Three-index conditions on a few orbitals: SiF₂, (8e, 7o)

The model geometry is C2v, with these bond lengths in Å: each Si–F 1.63. Angle: F1–Si–F2 100°. H is the Coulomb Hamiltonian of 8 electrons in the 7 natural orbitals of a ¹A₁ CASSCF/def2-SVP solution, with 12 inner orbitals (7 a₁, 1 b₁, 4 b₂) kept full. This finite model is defined by its integrals in double precision, and its lower bounds say nothing about the continuum.

Orbitals (C2v labels; main atomic weights; outer means beyond the valence shells):
1 (b₁): π(Si–F); F 2p 89%, Si 3p 10%
2 (a₂): nonbonding π; F 2p 99%
3 (a₁): σ(Si–F); F 2p 75%, Si 3p 17%
4 (b₂): σ(Si–F); F 2p 83%, Si 3p 9%
5 (a₁): σ*(Si–F); Si 3p 37%, Si 3s 13%, non-valence 33%
6 (b₁): partly outer F p
7 (b₂): partly outer

The determinant Φ with occupations |2222000⟩ lies at −487.6353 hartree. E is H's lowest singlet eigenvalue, in millihartree (mEh) from there, and −E will be called the correlation energy. On which orbitals must T1 and T2′ be imposed to mend the DQG lower bound?

Energy bounds are rounded outwards (lower ones down, upper ones up). The gaps and percentages that follow come from the printed numbers.

⟨H⟩ is linear in the one- and two-electron density matrices (the moments), so its minimum under conditions that every state obeys is a lower bound, here certified in interval arithmetic. The minimizing moments are called the optimum. With annihilators a, occupations n = a†a and their total N, ⟨B†B⟩ ≥ 0 for any linear combination B of monomials aa (D), a†a† (Q) or a†a (G). For aaa (T1) or a†aa (T2), the three-electron terms cancel in ⟨B†B + BB†⟩ ≥ 0. T2′ is ⟨B†B + CC†⟩ ≥ 0, where C is of type a†aa and B adds single annihilators to it. The moments are spin-invariant, and obey the sum rules ⟨X(N − 8)⟩ = ⟨XS_z⟩ = 0 for X = 1 or a†a.

Full CI (136 ¹A₁ functions) gives a state Ψ with the leading weights |2222000⟩ 0.975, |2211101⟩ 0.0052, |2121110⟩ 0.0037, |1212110⟩ 0.0027, |2112011⟩ 0.0022, |1221011⟩ 0.0022 and occupations 1.992, 1.990, 1.984, 1.982, 0.020, 0.017, 0.014. Ψ proves E ≤ −69.6789 and is numerically exact, so a lower bound's gap to that is its own slack. DQG gives E ≥ −72.38 in 0.2 s, a gap of 2.7011 mEh, or 3.9% of the correlation energy.

Restricted to k orbitals, T1 and T2′ are matrices with one row for each operator, or k(2k² − k + 1) spin-adapted rows. The DQG optimum, with (uncertified) occupations 1.991, 1.989, 1.983, 1.982, 0.023, 0.018, 0.014, violates them by over 10⁻⁵ on 0 of the 21 pairs, 6 of the 35 triples and 23 of the 35 quadruples of orbitals. An eigenvalue is the least value of a condition's mean square over B with coefficients of norm 1. Each line below adds the conditions on one of the most violated sets to DQG, or on all sets of a size at once, as separate matrices.
orbitals | rows | lowest eigenvalue | E ≥ | DQG gap closed
{4,5,7} | 48 | −0.00051 | −72.34 | 1.5%
{1,2,6} | 48 | −0.00033 | −72.23 | 5.6%
{2,4,6} | 48 | −0.00030 | −72.36 | 0.7%
{3,4,5,7} | 116 | −0.00051 | −72.25 | 4.8%
{1,4,5,7} | 116 | −0.00051 | −72.34 | 1.5%
{2,4,5,7} | 116 | −0.00051 | −72.34 | 1.5%
{4,5,6,7} | 116 | −0.00051 | −72.34 | 1.5%
all pairs | 294 | – | −72.38 | 0%
all triples | 1680 | – | −72.18 | 7.4%
all quadruples | 4060 | – | −72.07 | 11%

Now grow the best of those quadruples, 3, 4 [σ(Si–F)], 5 [σ*(Si–F)] and 7 [partly outer], by adding each time the orbital that exposes the lowest eigenvalue. The DQG optimum violates T1 on the set. For B = a₇↑a₅↑a₄↑ (braces are anticommutators), {B†, B} = n₄↑n₅↑n₇↑ + (1−n₄↑)(1−n₅↑)(1−n₇↑) = 1 − n₄↑ − n₅↑ − n₇↑ + n₄↑n₅↑ + n₄↑n₇↑ + n₅↑n₇↑ has the mean 0.0001 in Ψ, but −0.0005 in that optimum.
The DQG optimum violates T2′ on the set. Take B₁ = a†₅↓a₇↑a₄↑, B₂ = a†₇↓a₇↑a₃↑ and B₃ = a†₄↓a₄↑a₃↑.
rounded mean of | Ψ | DQG
{B₁†, B₁} = n₄↑(1−n₅↓)n₇↑ + (1−n₄↑)n₅↓(1−n₇↑) = n₅↓ − n₄↑n₅↓ + n₄↑n₇↑ − n₅↓n₇↑ | 0.00410 | 0.00348
{B₂†, B₂} = n₃↑n₇↑(1−n₇↓) + (1−n₃↑)(1−n₇↑)n₇↓ | 0.00394 | 0.00318
{B₃†, B₃} = n₃↑n₄↑(1−n₄↓) + (1−n₃↑)(1−n₄↑)n₄↓ | 0.00303 | 0.00297
{B₁†, B₂} = −[n₇↑ + (1−n₇↑)]a†₄↑a†₇↓a₅↓a₃↑ = −a†₄↑a†₇↓a₅↓a₃↑ | 0.00273 | 0.00295
{B₁†, B₃} = −[n₄↑ + (1−n₄↑)]a†₄↓a†₇↑a₅↓a₃↑ = −a†₄↓a†₇↑a₅↓a₃↑ | 0.00136 | 0.00104
{B₂†, B₃} = [n₃↑ + (1−n₃↑)]a†₄↓a†₇↑a₇↓a₄↑ = a†₄↓a†₇↑a₇↓a₄↑ | −0.00110 | −0.00077
For B = 2B₁ − 2B₂ − B₃, the last column gives ⟨B†B + BB†⟩ = 4×0.00348 + 4×0.00318 + 0.00297 − 8×0.00295 − 4×0.00104 − 4×0.00077 = −0.00123, against 0.00351 in Ψ. With 116 rows on {3,4,5,7} (0.3 s), E ≥ −72.25: 4.8% of the DQG gap is closed.

Adding orbital 1, 2 or 6 would expose an eigenvalue of −0.00024, −0.00011 or −0.00071, so 6 [partly outer F p] is next. The previous optimum violates T2′ on the enlarged set. Take B₁ = a†₆↓a₅↑a₄↑ and B₂ = a†₆↓a₇↑a₃↑.
rounded mean of | Ψ | optimum
{B₁†, B₁} = n₄↑n₅↑(1−n₆↓) + (1−n₄↑)(1−n₅↑)n₆↓ = n₆↓ + n₄↑n₅↑ − n₄↑n₆↓ − n₅↑n₆↓ | 0.00452 | 0.00560
{B₂†, B₂} = n₃↑(1−n₆↓)n₇↑ + (1−n₃↑)n₆↓(1−n₇↑) | 0.00384 | 0.00265
{B₁†, B₂} = [(1−n₆↓) + n₆↓]a†₄↑a†₅↑a₇↑a₃↑ = a†₄↑a†₅↑a₇↑a₃↑ | −0.00400 | −0.00411
In the last column the cross term's size exceeds the Cauchy–Schwarz limit √(0.00560×0.00265) = 0.00385. For B = 2B₁ + 3B₂, ⟨B†B + BB†⟩ = 4×0.00560 + 9×0.00265 − 12×0.00411 = −0.00307, against 0.00464 in Ψ. With 230 rows on {3,4,5,6,7} (0.4 s), E ≥ −71.98: 15% of the DQG gap is closed.

Adding orbital 1 or 2 would expose an eigenvalue of −0.00078 or −0.00087, so 2 [nonbonding π] is next. The previous optimum violates T1 on the enlarged set. Take B₁ = a₇↑a₆↑a₂↑ and B₂ = a₇↑a₅↑a₄↑.
rounded mean of | Ψ | optimum
{B₁†, B₁} = n₂↑n₆↑n₇↑ + (1−n₂↑)(1−n₆↑)(1−n₇↑) = 1 − n₂↑ − n₆↑ − n₇↑ + n₂↑n₆↑ + n₂↑n₇↑ + n₆↑n₇↑ | 0.00055 | 0.00026
{B₂†, B₂} = n₄↑n₅↑n₇↑ + (1−n₄↑)(1−n₅↑)(1−n₇↑) | 0.00009 | 0.00001
{B₁†, B₂} = [n₇↑ + (1−n₇↑)]a†₂↑a†₆↑a₅↑a₄↑ = a†₂↑a†₆↑a₅↑a₄↑ | −0.00010 | 0.00017
In the last column the cross term's size exceeds the Cauchy–Schwarz limit √(0.00026×0.00001) = 0.00005. For B = B₁ − 2B₂, ⟨B†B + BB†⟩ = 0.00026 + 4×0.00001 − 4×0.00017 = −0.00038, against 0.00131 in Ψ.
The previous optimum violates T2′ on the enlarged set. For B = a†₄↑a₆↑a₂↑, {B†, B} = n₂↑(1−n₄↑)n₆↑ + (1−n₂↑)n₄↑(1−n₆↑) = n₄↑ − n₂↑n₄↑ + n₂↑n₆↑ − n₄↑n₆↑ has the mean 0.00074 in Ψ, but −0.00011 in that optimum. With 402 rows on {2,3,4,5,6,7} (0.7 s), E ≥ −71.73: 24% of the DQG gap is closed.

Orbital 1 [π(Si–F)] comes last. The previous optimum violates T1 on the enlarged set. Take B₁ = a₂↓a₂↑a₁↑ and B₂ = a₆↓a₆↑a₁↑.
rounded mean of | Ψ | optimum
{B₁†, B₁} = n₁↑n₂↑n₂↓ + (1−n₁↑)(1−n₂↑)(1−n₂↓) = 1 − n₁↑ − n₂↑ − n₂↓ + n₁↑n₂↑ + n₁↑n₂↓ + n₂↑n₂↓ | 0.9883 | 0.9886
{B₂†, B₂} = n₁↑n₆↑n₆↓ + (1−n₁↑)(1−n₆↑)(1−n₆↓) | 0.0019 | 0.0019
{B₁†, B₂} = [n₁↑ + (1−n₁↑)]a†₂↑a†₂↓a₆↓a₆↑ = a†₂↑a†₂↓a₆↓a₆↑ | −0.0400 | −0.0489
In the last column the cross term's size exceeds the Cauchy–Schwarz limit √(0.9886×0.0019) = 0.0433. For B = B₁ + 16B₂, ⟨B†B + BB†⟩ = 0.9886 + 256×0.0019 − 32×0.0489 = −0.0898, against 0.1947 in Ψ.
The previous optimum violates T2′ on the enlarged set. Take B₁ = a†₆↓a₂↑a₁↑ and B₂ = a†₂↓a₆↑a₁↑.
rounded mean of | Ψ | optimum
{B₁†, B₁} = n₁↑n₂↑(1−n₆↓) + (1−n₁↑)(1−n₂↑)n₆↓ = n₆↓ + n₁↑n₂↑ − n₁↑n₆↓ − n₂↑n₆↓ | 0.9859 | 0.9871
{B₂†, B₂} = n₁↑(1−n₂↓)n₆↑ + (1−n₁↑)n₂↓(1−n₆↑) | 0.0019 | 0.0021
{B₁†, B₂} = −[n₁↑ + (1−n₁↑)]a†₂↑a†₂↓a₆↓a₆↑ = −a†₂↑a†₂↓a₆↓a₆↑ | 0.0400 | 0.0489
In the last column the cross term's size exceeds the Cauchy–Schwarz limit √(0.9871×0.0021) = 0.0455. For B = B₁ − 17B₂, ⟨B†B + BB†⟩ = 0.9871 + 289×0.0021 − 34×0.0489 = −0.0686, against 0.1750 in Ψ. With 644 rows on {1,2,3,4,5,6,7} (1.6 s), E ≥ −69.7517: 97% of the DQG gap is closed, and 0.0728 mEh (0.10% of the correlation energy) is left.

Leaving one orbital out loses part of the full gain, from DQG to T1 and T2′ on all orbitals:
orbital | occupation in Ψ | E ≥ | share of the full gain lost
1 [π(Si–F)] | 1.992 | −71.73 | 75%
2 [nonbonding π] | 1.990 | −71.72 | 75%
3 [σ(Si–F)] | 1.984 | −71.586 | 70%
4 [σ(Si–F)] | 1.982 | −71.621 | 71%
5 [σ*(Si–F)] | 0.020 | −71.86 | 80%
6 [partly outer F p] | 0.017 | −71.470 | 65%
7 [partly outer] | 0.014 | −71.82 | 79%